Counting the levels of CB¹⁰⁺ under −1.28 at R = 5

An electron in ℝ³ has H = −½Δ − 6/r_A − 5/r_B in atomic units, with A and B fixed 5 apart. How many states, not counting spin, lie below E = −1.28?

Intervals for energies are rounded outwards (lower ends down, upper ends up). The percentage comes from the printed numbers.

The united atom, of charge 11, has n < 55/8 there, or 1 + 4 + 9 + 16 + 25 + 36 = 91 states. The classical phase space holds 88.1. None of this is a proof.

With ξ = (r_A+r_B)/5, η = (r_B−r_A)/5 and axial angular momentum ±m, 2r_Ar_B(H + 1.28) splits into
X = −∂(ξ²−1)∂ + m²/(ξ²−1) + 16(ξ²−1) − 55ξ and Y = −∂(1−η²)∂ + m²/(1−η²) + 16(1−η²) − 5η.
Its positive prefactor keeps the number of negative directions, so each pair of eigenvalues with αᵢ + βⱼ < 0 is one level under −1.28, whose united-atom name has l = j+m and n = i+l+1. On Laguerre and Legendre series X and Y are diagonal plus squares. Dropping all squares gives αᵢ ≥ 8(2i+m+1) − m²/4 − 95.390625 and βⱼ ≥ l(l+1) − 5. Keeping the squares among the first N and L coefficients raises these floors, and setting the other coefficients to zero gives ceilings. That brackets the number of levels at each m:
N | L | m=0 | m=1 | m=2 | m=3 | m=4 | m≥5 | states | time
0 | 0 | 0–43 | 0–31 | 0–23 | 0–14 | 0–9 | 0–6 | 0–209 | 1 ms
2 | 3 | 6–40 | 6–27 | 6–19 | 4–12 | 2–4 | 0–1 | 42–166 | 10 ms
3 | 5 | 15–36 | 13–23 | 8–15 | 5–6 | 2 | 0 | 71–128 | 20 ms
4 | 7 | 20–29 | 15–18 | 10–11 | 5 | 2 | 0 | 84–101 | 30 ms
5 | 9 | 21–22 | 16 | 10 | 5 | 2 | 0 | 87–88 | 30 ms
6 | 12 | 21 | 16 | 10 | 5 | 2 | 0 | 87 | 40 ms

Here are the eigenvalues, each certified to a unit in its last place, and the last β with which each α has a negative sum. All of them grow with m, so the first empty m ends the list.
m = 0: α = −58.3, −49.4, −36.8, −20.4, −0.9, …; β = 2.6, 11.1, 15.1, 20.9, 28.5, 38.3, 50.2, 64.2, …. −58.3 pairs up to 50.2 (1sσ to 7iσ); −49.4 pairs up to 38.3 (2sσ to 7hσ); −36.8 pairs up to 28.5 (3sσ to 7gσ); −20.4 pairs up to 15.1 (4sσ to 6dσ).
m = 1: α = −56.8, −44.7, −29.7, −11.5, 9.4, …; β = 10.1, 16.6, 21.2, 28.8, 38.5, 50.4, 64.3, …. −56.8 pairs up to 50.4 (2pπ to 7iπ); −44.7 pairs up to 38.5 (3pπ to 7hπ); −29.7 pairs up to 28.8 (4pπ to 7gπ); −11.5 pairs up to 10.1 (5pπ).
m = 2: α = −54.34, −39.77, −22.68, −2.90, …; β = 17.56, 22.93, 29.72, 39.21, 50.89, 64.68, …. −54.34 pairs up to 50.89 (3dδ to 7iδ); −39.77 pairs up to 39.21 (4dδ to 7hδ); −22.68 pairs up to 17.56 (5dδ).
m = 3: α = −51.3, −34.6, −15.7, …; β = 25.2, 31.5, 40.4, 51.7, …. −51.3 pairs up to 40.4 (4fφ to 6hφ); −34.6 pairs up to 31.5 (5fφ, 6gφ).
m = 4: α = −47.8, −29.3, …; β = 34.0, 42.1, 53.0, …. −47.8 pairs up to 42.1 (5gγ, 6hγ).
m = 5: α = −43.9, …; β = 44.4, …. No sum is negative.
That makes exactly 21 + 2×(16 + 10 + 5 + 2) = 87 states.

The last level in is 7hδ, in [−1.2941, −1.2940], and the first out is 6fδ, in [−1.2749, −1.2748]. Phase space was 1.3% too high.

At R = 10, X's last terms become 64(ξ²−1) − 110ξ, and Y's 64(1−η²) − 10η.
m = 0: α = −101.5, −79.6, −52.2, −20.6, 14.6, …; β = 5.6, 24.3, 34.6, 49.9, 57.6, 67.6, 77.3, 90.5, 105.9, …. −101.5 pairs up to 90.5 (1sσ to 8kσ); −79.6 pairs up to 77.3 (2sσ to 8iσ); −52.2 pairs up to 49.9 (3sσ to 6fσ); −20.6 pairs up to 5.6 (4sσ).
m = 1: α = −92.09, −67.08, −37.39, −3.88, …; β = 21.21, 38.39, 47.63, 60.41, 67.27, 78.01, 90.85, 106.21, …. −92.09 pairs up to 90.85 (2pπ to 8kπ); −67.08 pairs up to 60.41 (3pπ to 6gπ); −37.39 pairs up to 21.21 (4pπ).
m = 2: α = −82.2, −54.4, −22.6, …; β = 36.8, 52.3, 60.2, 70.3, 79.3, 92.1, …. −82.2 pairs up to 79.3 (3dδ to 7iδ); −54.4 pairs up to 52.3 (4dδ, 5fδ).
m = 3: α = −71.8, −41.7, …; β = 52.3, 65.7, 72.4, …. −71.8 pairs up to 65.7 (4fφ, 5gφ).
m = 4: α = −61.1, …; β = 67.7, …. No sum is negative.
That makes exactly 20 + 2×(12 + 7 + 2) = 62 states. From R = 5, the list gains 8kπ, 8kσ and 8iσ but loses 16 levels.